A two-dimensional donor with Rashba and Dresselhaus couplings, in a Zeeman field

In effective atomic units, H = ½p² + σ_xp_y − 2σ_z − 1/r, with Pauli matrices σ. The Rashba and Dresselhaus constants are 0.5 and 0.5, with x along [110]. Enclose E, the second level with J_z = L_z + σ_z/2 ≡ 1/2 mod 2, in the 2D continuum.

Bounds, including intermediate ones, are rounded outwards (lower ones down, upper ones up). Gaps and percentages come from the printed numbers.

Without the attraction, H₀ has the lowest band ½p² − √(p_y² + 2²). At its minimum the spin lies along the field, and the energy is E₀ = −2.

Giving 0.28p² to the attraction puts its second level in this sector, n = 3/2, at −(2/9)/0.56. Then the band of H₀ − 0.28p² starts at −1²/0.88 − 0.44·2²/2 ≥ −2.0164. Together, E ≥ −2.4133.

To prove E ≥ ε, show that H − ε has at most one negative eigenvalue. For a share t of the kinetic energy, write H − ε = [t(p² + λ²)/2 − 1/r] + W. The bracket is diagonal in the Sturmians, which are Coulomb functions with the common exponent λ and ⟨1/r⟩ = 1. Its entries are tλn − 1, with n = radial nodes + |m| + ½, so only the first few are negative. If W ≥ 0, then W ≥ WP(PWP)⁻¹PW for any projector P (Aronszajn), and with P on a few Sturmians that leaves a finite matrix.

Now P takes all Sturmians with n ≤ N. The upper bound is Rayleigh–Ritz's in the same shells, with its own λ, and both are checked in interval arithmetic.
N | functions | λ | t | lower | upper | gap/binding | seconds, given λ
3/2 | 4 | 1.1 | 0.56 | −2.356 | −2.222 | 0.48 | 0.009
5/2 | 9 | 1.1 | 0.47 | −2.288 | −2.2711 | 0.061 | 0.009
9/2 | 25 | 1.1 | 0.45 | −2.27722 | −2.27670 | 0.0019 | 0.01
13/2 | 49 | 1.1 | 0.45 | −2.276854 | −2.2768358 | 6.6e-5 | 0.01
19/2 | 100 | 1.5 | 0.246 | −2.27684022 | −2.27684010 | 4.3e-7 | 0.03
The binding energy obeys 0.27684010 ≤ E₀ − E ≤ 0.27684022, and relative gaps use its lower end. The earlier lower bound falls short of the best upper one by 49% (shared kinetic energy).

Keeping only the lowest angular momenta, at N = 13/2 and the same λ, with t searched afresh:
max abs(m) | its weight in ψ at N = 19/2 (uncertified) | lower | upper
0 | 0.9732 | −2.44 | −2.222
1 | 0.0140 | −2.2846 | −2.2688
2 | 0.0123 | −2.2802 | −2.2756
3 | 3.1e-4 | −2.27697 | −2.27667
4 | 1.9e-4 | −2.276896 | −2.276818

The best Ritz function's moments (uncertified) are ⟨1/r⟩ ≈ 0.524, ⟨r⟩ ≈ 2.83, ⟨σ_xp_y⟩ ≈ −0.144 and ⟨σ_z⟩ ≈ 0.971.

Other levels, bounded the same way:
sector | level | lower | upper | level − E ≥ | ≤
J_z ≡ −1/2 mod 2 | 1 | −2.44046 | −2.44045 | −0.16362 | −0.16360
J_z ≡ 1/2 mod 2 | 1 | −4.23167 | −4.23166 | −1.95483 | −1.95481

Varying a factor on the coupling, which leaves E₀ the same:
factor | binding at least | at most
0.3 | 0.22601 | 0.22602
0.7 | 0.24522 | 0.24523
1 | 0.27684 | 0.27685
1.4 | 0.37129 | 0.37130